Weighted cluster bounds for the Hubbard model with exchange on the sawtooth chain at n = 1/2

Spin-½ electrons move on an infinite one-dimensional lattice with sites A and B in each cell. Each cell's bonds, with the far end's cell offset in brackets, are of two types:
  α (base): A–A(1), with t = 1, J = −1
  β (teeth): A–B, B–A(1), with t = 1.4, J = −1.96
Coordination numbers are 4 for A, and 2 for B.

  H = Σ_bonds [−t T_ij + J S_i·S_j] + Σ_sites U d_i,

with T_ij = Σ_σ (c†_iσ c_jσ + h.c.), n_i = n_i↑ + n_i↓, d_i = n_i↑ n_i↓ and S_i the spin at i. Here U = 10. There are n = 1/2 electrons per site, or 1 per cell, and e is the ground-state energy per site. How well do clusters of 2 to 8 sites bound e from below?

Bounds are rounded outwards (lower ones down, upper ones up), and levels are rounded down unless marked “about”. Unless stated otherwise, gaps and percentages come from the printed numbers.

Single bonds. Sharing each site's terms equally among its bonds writes H as a sum of two-site operators h.
  α, 1 per cell (1 = A, 2 = A): h = −T_12 − S_1·S_2 + 2.5(d_1 + d_2). Its covalent and even ionic singlets form [[0.75, −2], [−2, 2.5]]. With N = 0 to 4 electrons the lowest levels are 0, −1, 1.625 − 0.125√305 ≥ −0.5581, 1.5 and 5.
  β, 2 per cell (1 = A, 2 = B): h = −1.4 T_12 − 1.96 S_1·S_2 + 2.5 d_1 + 5 d_2. Its covalent and two ionic singlets form [[1.47, −1.4√2, −1.4√2], [−1.4√2, 2.5, 0], [−1.4√2, 0, 5]]. The levels are 0, −1.4, −0.5317, 3.75 − 0.05√1409 ≥ 1.8731 and 7.5.
The minima add, so e ≥ [−1 + 2 × (−1.4)]/2 = −1.9000.

Upper bounds come from trial states. Uncorrelated sites, filled at random so as to minimize just the on-site terms, have energy 0. A Hartree–Fock state (local spins up to 0.27, a net spin of 0.25 per site) gives e ≤ −1.0899. Matrix-product states of bond dimension 16, 40 and 100 give e ≤ −1.0952, −1.0956 and −1.0957. A gap is the distance from a lower bound to −1.0957, relative to the energy 1.0957 gained over the uncorrelated sites.

Anderson's clusters. Averaging a ground state over the lattice's symmetries keeps its energy and gives equivalent terms equal means. So if a cluster operator h has the same total coefficient, for each type of term, as one cell of H − μ Σ n_i, then 2e − μ = ⟨h⟩, which is at least the lowest level λ of h over all sectors of particle number and Sᶻ. Each bound has its own best μ, and a cluster's means refer to a mixture of the lowest states of h with the right density. The table gives the lower bound on e when each total is shared equally, and when the shares are optimized. Sites are named by position, so B1 is site B of cell 1.
row | sites | shape | bonds | largest sector | equal weights | optimized | gap | seconds
(a) | A0 B0 A1 | triangle | 1α 2β | 9 | −1.3241 | −1.3241 | 21% | <0.1
(b) | A0 B0 A1 B1 | triangle, one dangling site | 1α 3β | 36 | −1.3501 | −1.3116 | 20% | <0.1
(c) | A0 B0 A1 B1 A2 | two triangles | 2α 4β | 100 | −1.2175 | −1.1735 | 7.1% | 0.2
(d) | A0 B0 A1 B1 A2 B2 | two triangles, one dangling site | 2α 5β | 400 | −1.2280 | −1.1610 | 6.0% | 1
(e) | A0 B0 A1 B1 A2 B2 A3 | three triangles | 3α 6β | 1225 | −1.1819 | −1.1331 | 3.4% | 2
(f) | A0 B0 A1 B1 A2 B2 A3 B3 | three triangles, one dangling site | 3α 7β | 4900 | −1.1867 | −1.1318 | 3.3% | 38
With equal weights (b), (d) and (f) each lose to some smaller cluster. Optimized, (c) with 5 sites beats every equal-weight row.

Number the sites as listed, from 1. Row (b) has bonds α 13, β 12 23 34. Its optimized weights, at μ = −0.01, round to
  h = −T_13 − 0.49 T_12 − 0.98 T_23 − 1.33 T_34 − S_1·S_3 − 0.77 S_1·S_2 − 2.65 S_2·S_3 − 0.5 S_3·S_4 + 2.28 d_1 + 7.72 d_3 + 6.4 d_2 + 3.6 d_4 + 0.05 n_1 − 0.04 n_3 − 0.5 n_2 + 0.51 n_4.
With 0, 1, 2, … electrons the lowest levels are about 0.00, −2.13, −2.615, −2.615, −1.70, 0.74, 5.15, 11.49, 20.04. The proved minimum gives e ≥ [−2.6155 − 0.01]/2 ≥ −1.3128. A separate certificate, not shown, has less rounded coefficients, and its own minimum over all particle numbers gives −1.3116.

Row (c) has bonds α 13 35, β 12 23 34 45. Its optimized weights, at μ = 0.28, round to
  h = −(T_13 + T_35)/2 − 0.72(T_12 + T_45)/2 − 2.08(T_23 + T_34)/2 − (S_1·S_3 + S_3·S_5)/2 − 1.34(S_1·S_2 + S_4·S_5)/2 − 2.58(S_2·S_3 + S_3·S_4)/2 + 2.96(d_1 + d_5)/2 + 7.04 d_3 + 10(d_2 + d_4)/2 − 0.21(n_1 + n_5)/2 − 0.07 n_3 − 0.28(n_2 + n_4)/2.
The levels are about 0.00, −1.90, −2.627, −2.627, −2.52, −1.79, −0.28, 1.35, 5.96, 11.12, 18.88. The proved minimum gives e ≥ [−2.6270 + 0.28]/2 = −1.1735.

Row (d) has bonds α 13 35, β 12 23 34 45 56. Its optimized weights, at μ = 0.12, round to
  h = −0.44 T_13 − 0.56 T_35 − 0.27 T_12 − 0.97 T_23 − 0.98 T_34 − 0.4 T_45 − 0.18 T_56 − 0.46 S_1·S_3 − 0.54 S_3·S_5 − 0.59 S_1·S_2 − 1.16 S_2·S_3 − 1.45 S_3·S_4 − 0.93 S_4·S_5 + 0.21 S_5·S_6 + 1.19 d_1 + 6.7 d_3 + 2.11 d_5 + 4.59 d_2 + 5.47 d_4 − 0.06 d_6 − 0.05 n_1 − 0.09 n_3 + 0.02 n_5 − 0.06 n_2 − 0.22 n_4 + 0.16 n_6.
The levels are about 0.00, −1.81, −2.445, −2.442, −2.439, −2.435, −2.09, −1.44, −0.10, 2.26, 6.73, 12.10, 19.52. The proved minimum gives e ≥ [−2.4446 + 0.12]/2 = −1.1623. A separate certificate with less rounded coefficients gives −1.1610.

Row (e) has bonds α 13 35 57, β 12 23 34 45 56 67. In its certificate, at μ = 0.2, h is the sum over rows of the coefficient times the average of the operators.
operators | equal share | mean at equal shares (uncertified) | optimized coefficient, rounded
T_ij on α bonds, total −1:
  T_13, T_57 | 2/3 | 0.80 | −0.47
  T_35 | 1/3 | 0.62 | −0.53
T_ij on β bonds, total −2.8:
  T_12, T_67 | 1/3 | 0.92 | −0.28
  T_23, T_56 | 1/3 | 0.82 | −1.18
  T_34, T_45 | 1/3 | 0.82 | −1.34
d_i on A, total 10:
  d_1, d_7 | 1/2 | 0.01 | 1.29
  d_3, d_5 | 1/2 | 0.04 | 8.71
d_i on B, total 10:
  d_2, d_6 | 2/3 | 0.01 | 4.97
  d_4 | 1/3 | 0.01 | 5.03
S_i·S_j on α bonds, total −1:
  S_1·S_3, S_5·S_7 | 2/3 | −0.12 | −0.48
  S_3·S_5 | 1/3 | −0.06 | −0.52
S_i·S_j on β bonds, total −3.92:
  S_1·S_2, S_6·S_7 | 1/3 | −0.08 | −0.65
  S_2·S_3, S_5·S_6 | 1/3 | −0.09 | −1.13
  S_3·S_4, S_4·S_5 | 1/3 | −0.07 | −2.14
n_i on A, total −0.2:
  n_1, n_7 | 1/2 | 0.50 | −0.1
  n_3, n_5 | 1/2 | 0.55 | −0.1
n_i on B, total −0.2:
  n_2, n_6 | 2/3 | 0.49 | −0.02
  n_4 | 1/3 | 0.45 | −0.18
The levels are about 0.00, −1.53, −2.22, −2.465, −2.467, −2.463, −2.09, −1.63, −0.93, −0.22, 2.21, 4.72, 8.56, 13.76, 19.20. The proved minimum gives e ≥ [−2.4669 + 0.2]/2 ≥ −1.1335. A separate certificate with less rounded coefficients gives −1.1331. Equal weights let ⟨T_13⟩ exceed ⟨T_35⟩ by 0.18, and the optimum brings both to about 0.66.

Reweighting (e) gains 0.0488, or 57% of its gap at equal weights. By the unrounded bounds of separate runs, reweighting only d_i gives 20% of that gain, only T_ij gives 19%, only S_i·S_j gives 7% and only n_i gives 4%. Reweighting all but d_i gives 38%, all but T_ij gives 31%, all but S_i·S_j gives 84% and all but n_i gives 98%.

The gap 0.0374 of (e) splits among the terms of H by the difference of their uncertified means:
term | coefficient per site | mean in the bound | in the best trial state | part of the gap
T_ij on α bonds | −0.5 | 0.6645 | 0.5857 | 0.039
T_ij on β bonds | −1.4 | 0.8296 | 0.7634 | 0.093
d_i on A | 5 | 0.0240 | 0.0190 | −0.025
d_i on B | 5 | 0.0089 | 0.0069 | −0.010
S_i·S_j on α bonds | −0.5 | −0.0781 | −0.0545 | −0.012
S_i·S_j on β bonds | −1.96 | −0.0801 | −0.0557 | −0.048

Result: −1.1318 ≤ e ≤ −1.0957, a gap of 3.3%. The lower bound comes from row (f), by a separate certificate that is not shown.